The order of the low levels of He₄H₂⁸⁺ (line, R = 1.25 bohr)

Two electrons move in the continuum around fixed nuclei: H(1), He(1), He(2), He(3), He(4) and H(2) lie on a line in that order, with spacing R, where R = 1.25. In atomic units Ĥ = h₁ + h₂ + 1/r₁₂, with h = −∇²/2 − 1/r_H(1) − 2/r_He(1) − 2/r_He(2) − 2/r_He(3) − 2/r_He(4) − 1/r_H(2). Energies omit the nuclear repulsion, 2·2/1.25 + 3·4/1.25 + 2·2/2.5 + 2·4/2.5 + 2·2/3.75 + 4/3.75 + 2·2/5 + 1/6.25 ≈ 20.693. The point group is D∞h, of whose rotations about the z axis only multiples of 45° are used to sort the states. Levels are numbered 1¹Σg⁺, 2¹Σg⁺, … in each sector. How much of their order can be proved?

Bounds are rounded outwards (lower ones down, upper ones up). Gaps come from the printed numbers.

The states of h below −2.33 are counted by the eigenvalues above 1 of its Birman–Schwinger kernel. Expanding that in 1710 Sturmians, with a bound on the rest, shows that eigenvalue number 24 is at most 0.992, so there are only 23: 5×σg + 4×σu + 3×πu + 2×πg + δg + δu. Gaussian orbitals |i⟩ approximate those, and 3×σg + πu + πg + 2×σu more allow for correlation. Bounds on their residuals prove h ≥ Σ eᵢ|i⟩⟨i| − 2.33(1 − P), where P projects on all 32. These are the main ones used below, with their radius about the centre of charge, their mean inverse distance from each kind of centre (which shows where they sit) and their e:

orbital | √⟨r²⟩ | ⟨1/r_H(1)⟩ | ⟨1/r_He(1)⟩ | ⟨1/r_He(2)⟩ | e
1σg | 1.03 | 0.34 | 0.65 | 1.45 | −6.998
1σu | 1.51 | 0.40 | 0.93 | 1.08 | −6.347
2σg | 1.90 | 0.48 | 1.15 | 0.74 | −5.597
2σu | 1.82 | 0.48 | 0.94 | 1.06 | −4.986
1πu | 1.5 | 0.32 | 0.51 | 0.78 | −4.189
1πg | 2.0 | 0.37 | 0.57 | 0.61 | −3.608
3σg | 2.5 | 0.53 | 0.54 | 0.57 | −3.517

Without repulsion a configuration has its bare energy, the sum of its e. A state with an electron outside P is only known to lie above −6.998 − 2.33 = −9.328, a ceiling on every bound from these orbitals. Bazley's projection restores part of the repulsion: by Cauchy–Schwarz, 1/r₁₂ is at least the operator that is (Q r₁₂ Q)⁻¹ on a set Q of configurations and 0 elsewhere, so that replacement lowers every level. Here Q holds all 1024 products, and the true Ĥ in the same space gives upper bounds (59 s). Each gap is relative to the level's distance below the one-electron ion at −6.994.

level | leading configuration (uncertified) | its bare energy | lower | upper | gap
1¹Σg⁺ | (1σg)² 90% | −6.998 − 6.998 = −13.996 | −13.128 | −13.082 | 0.76%
1³Σu⁺ | 1σg 1σu 98% | −6.998 − 6.347 = −13.345 | −12.814 | −12.800 | 0.24%
1¹Σu⁺ | 1σg 1σu 89% | −6.998 − 6.347 = −13.345 | −12.430 | −12.372 | 1.1%
1³Σg⁺ | 1σg 2σg 98% | −6.998 − 5.597 = −12.595 | −12.064 | −12.048 | 0.32%
2¹Σg⁺ | (1σu)² 53% | −6.347 − 6.347 = −12.694 | −12.056 | −12.001 | 1.1%
3¹Σg⁺ | 1σg 2σg 58% | −6.998 − 5.597 = −12.595 | −11.766 | −11.707 | 1.3%
2³Σu⁺ | 1σu 2σg 76% | −6.347 − 5.597 = −11.944 | −11.495 | −11.476 | 0.42%
2¹Σu⁺ | 1σu 2σg 48% | −6.347 − 5.597 = −11.944 | −11.366 | −11.306 | 1.4%
3³Σu⁺ | 1σg 2σu 78% | −6.998 − 4.986 = −11.984 | −11.340 | −11.311 | 0.67%
3¹Σu⁺ | 1σg 2σu 47% | −6.998 − 4.986 = −11.984 | −10.897 | −10.775 | 3.2%
2³Σg⁺ | 1σu 2σu 97% | −6.347 − 4.986 = −11.333 | −10.782 | −10.754 | 0.74%
4¹Σg⁺ | (2σg)² 51% | −5.597 − 5.597 = −11.194 | −10.767 | −10.719 | 1.3%
1³Πu | 1σg 1πu 97% | −6.998 − 4.189 = −11.187 | −10.584 | −10.558 | 0.73%
1¹Πu | 1σg 1πu 94% | −6.998 − 4.189 = −11.187 | −10.505 | −10.452 | 1.5%
5¹Σg⁺ | 1σu 2σu 45% | −6.347 − 4.986 = −11.333 | −10.286 | −10.173 | 3.6%
4³Σu⁺ | 2σg 2σu 97% | −5.597 − 4.986 = −10.583 | −10.153 | −10.130 | 0.73%
1¹Πg | 1σg 1πg 65% | −6.998 − 3.608 = −10.606 | −10.150 | −10.139 | 0.35%
1³Πg | 1σg 1πg 74% | −6.998 − 3.608 = −10.606 | −10.127 | −10.113 | 0.45%
3³Σg⁺ | 1σg 3σg 81% | −6.998 − 3.517 = −10.515 | −10.083 | −10.064 | 0.62%

The same calculation puts every other level at −10.040 or above, so exactly 8·1 + 2·2 + 7·3 + 2·6 = 45 states lie lower, counting each level's spin and spatial degeneracy. The proved order is 1¹Σg⁺ < 1³Σu⁺ < 1¹Σu⁺ < {1³Σg⁺, 2¹Σg⁺} < 3¹Σg⁺ < 2³Σu⁺ < {2¹Σu⁺, 3³Σu⁺} < {3¹Σu⁺, 2³Σg⁺, 4¹Σg⁺} < 1³Πu < 1¹Πu < 5¹Σg⁺ < {4³Σu⁺, 1¹Πg} < 1³Πg < 3³Σg⁺, with chains of overlapping enclosures in braces. Within braces, 3¹Σu⁺ lies below 4¹Σg⁺. Repulsion puts 2³Σu⁺ below 3³Σu⁺, although 1σu 2σg starts 0.040 above 1σg 2σu.

Separate Temple–Lehmann bounds with correlated Gaussians narrow 1¹Σg⁺ to [−13.086469, −13.086338], 1³Σu⁺ to [−12.8010877, −12.8010038], 1¹Σu⁺ to [−12.378656, −12.378457], 2³Σu⁺ to [−11.4801, −11.4777] and 3³Σu⁺ to [−11.3171, −11.3137].

Where one configuration makes up at least half of both a triplet and a singlet of the same symmetry, the best of these enclosures test Hund's rule. The means are those of the pure configuration in each spin:

configuration | levels | ⟨r₁₂⟩ | ⟨1/r₁₂⟩ | singlet − triplet | lower level
1σg 1σu | 1³Σu⁺, 1¹Σu⁺ | 2.06, 1.22 | 0.565, 1.13 | [0.4223478, 0.4226307] | triplet
1σg 2σg | 1³Σg⁺, 3¹Σg⁺ | 2.04, 1.89 | 0.566, 0.812 | [0.282, 0.357] | triplet
1σg 1πu | 1³Πu, 1¹Πu | 1.79, 1.60 | 0.658, 0.812 | [0.053, 0.132] | triplet
1σg 1πg | 1³Πg, 1¹Πg | 2.11, 2.08 | 0.561, 0.616 | [−0.037, −0.012] | singlet